Landau levels with both Rashba and Dresselhaus coupling

An electron in the continuum plane has H = ½π² + 0.2(σ_xπ_y − σ_yπ_x) + 0.8(σ_xπ_x − σ_yπ_y), with π = p + 0.25(−y, x) for a field B = 0.5, Pauli matrices σ and ħ = m = e = 1. With n the Landau index, the parity (−1)ⁿσ_z is conserved. Enclose E, the lowest Landau level of parity +1.

Bounds, including intermediate ones, are rounded outwards (lower ones down, upper ones up). Relative gaps and percentages come from the printed numbers.

The state (n, σ_z) has energy ½(n + ½). The Rashba term joins (n, ↑) to (n + 1, ↓), with the squared element 2·0.5·0.2²(n + 1) = 0.04(n + 1). The Dresselhaus term joins (n, ↓) to (n + 1, ↑), with 0.64(n + 1). The sector is a chain with energies aᵢ and bonds bᵢ from i to i + 1:
i | n, spin | aᵢ | bᵢ²
0 | 0, ↑ | 0.25 | 0.04
1 | 1, ↓ | 0.75 | 1.28
2 | 2, ↑ | 1.25 | 0.12
3 | 3, ↓ | 1.75 | 2.56
4 | 4, ↑ | 2.25 | 0.2
5 | 5, ↓ | 2.75 | 3.84
6 | 6, ↑ | 3.25 | 0.28
7 | 7, ↓ | 3.75 | 5.12
8 | 8, ↑ | 4.25 | 0.36
9 | 9, ↓ | 4.75 | 6.4

Completing the square on the lowering operator leaves 0.25 − 0.08 = 0.17 for ↑ and 0.25 − 1.28 = −1.03 for ↓, so H ≥ −1.03.

Cutting the chain gives upper bounds. For lower bounds, Cauchy–Schwarz trades each bond b of the tail for shifts −w and −b²/w of its two sites. If the tail then stays above ε, there are at most as many levels below ε as negative pivots dᵢ = aᵢ − ε − bᵢ²/dᵢ₊₁.

Keep 4 sites, with w alternating between 1.3 and 0.12 from b₃ on. Site 4 becomes 2.25 − 0.12 − 2.56/1.3 ≥ 0.160, and site 5 becomes 2.75 − 1.3 − 0.2/0.12 ≥ −0.217. Every two sites these rise by 0.015 and 0.33. At ε = −0.272:
  d₃ = 2.022 − 1.3 ≈ 0.722
  d₂ = 1.522 − 0.12/0.722 ≈ 1.355795
  d₁ = 1.022 − 1.28/1.355795 ≈ 0.0779045
  d₀ = 0.522 − 0.04/0.0779045 ≈ 0.0086
With no negative pivots, E ≥ −0.272. The plain cut at ε = −0.232 has
  d₃ = 1.982
  d₂ = 1.482 − 0.12/1.982 ≈ 1.421455
  d₁ = 0.982 − 1.28/1.421455 ≈ 0.08151
  d₀ = 0.482 − 0.04/0.08151 ≈ −0.0087
With one negative pivot, E ≤ −0.232.

Keep 8 sites, with w alternating between 1.3 and 0.1 from b₇ on. Site 8 becomes 4.25 − 0.1 − 5.12/1.3 ≥ 0.211538, and site 9 becomes 4.75 − 1.3 − 0.36/0.1 ≥ −0.150000. Every two sites these rise by 0.015 and 0.20. At ε = −0.256910:
  d₇ = 4.00691 − 1.3 ≈ 2.7069
  d₆ = 3.50691 − 0.28/2.7069 ≈ 3.40347
  d₅ = 3.00691 − 3.84/3.40347 ≈ 1.87865
  d₄ = 2.50691 − 0.2/1.87865 ≈ 2.4004506
  d₃ = 2.00691 − 2.56/2.4004506 ≈ 0.9404436
  d₂ = 1.50691 − 0.12/0.9404436 ≈ 1.3793106
  d₁ = 1.00691 − 1.28/1.3793106 ≈ 0.0789102
  d₀ = 0.50691 − 0.04/0.0789102 ≈ 0.0000047
With no negative pivots, E ≥ −0.256910. The plain cut at ε = −0.256896 has
  d₇ = 4.006896
  d₆ = 3.506896 − 0.28/4.006896 ≈ 3.4370165
  d₅ = 3.006896 − 3.84/3.4370165 ≈ 1.8896479
  d₄ = 2.506896 − 0.2/1.8896479 ≈ 2.40105618
  d₃ = 2.006896 − 2.56/2.40105618 ≈ 0.94069854
  d₂ = 1.506896 − 0.12/0.94069854 ≈ 1.379331222
  d₁ = 1.006896 − 1.28/1.379331222 ≈ 0.07891005
  d₀ = 0.506896 − 0.04/0.07891005 ≈ −0.000010
With one negative pivot, E ≤ −0.256896.

In exact arithmetic, with gaps relative to the cyclotron energy 0.5:
sites | first w | lower | upper | relative gap | seconds
1 | 0.83 | −0.60 | 0.26 | 1.7 | 0.02
2 | 1.3 | −0.60 | 0.18 | 1.6 | 0.03
3 | 0.17 | −0.273 | −0.212 | 0.12 | 0.03
4 | 1.3 | −0.272 | −0.232 | 0.080 | 0.03
5 | 0.12 | −0.2572 | −0.2548 | 0.0048 | 0.04
6 | 1.3 | −0.2572 | −0.2561 | 0.0022 | 0.03
8 | 1.3 | −0.256910 | −0.256896 | 2.8e-5 | 0.04
10 | 1.3 | −0.256907677 | −0.256907588 | 1.8e-7 | 0.04
12 | 1.3 | −0.25690766571 | −0.25690766532 | 7.8e-10 | 0.04

The eigenstate's weights on sites 0 to 7 are about 0.0793, 0.5093, 0.3426, 0.0465, 0.0206, 0.0012, 3.9e-4 and 1.3e-5 (uncertified). They give ⟨σ_z⟩ ≈ −0.114. Second-order perturbation theory from site 0 gives 0.25 − 0.04/0.5 ≈ 0.170, which is above the best upper bound by 85% of 0.5.

The first three levels of each parity:
parity | level | lower | upper
+1 | 1 | −0.25691 | −0.25690
+1 | 2 | 0.24636 | 0.24637
+1 | 3 | 0.36566 | 0.36567
−1 | 1 | −0.38102 | −0.38101
−1 | 2 | 0.04090 | 0.04091
−1 | 3 | 0.63496 | 0.63497
The ground level has parity −1, and the first gap lies between 0.12410 and 0.12412.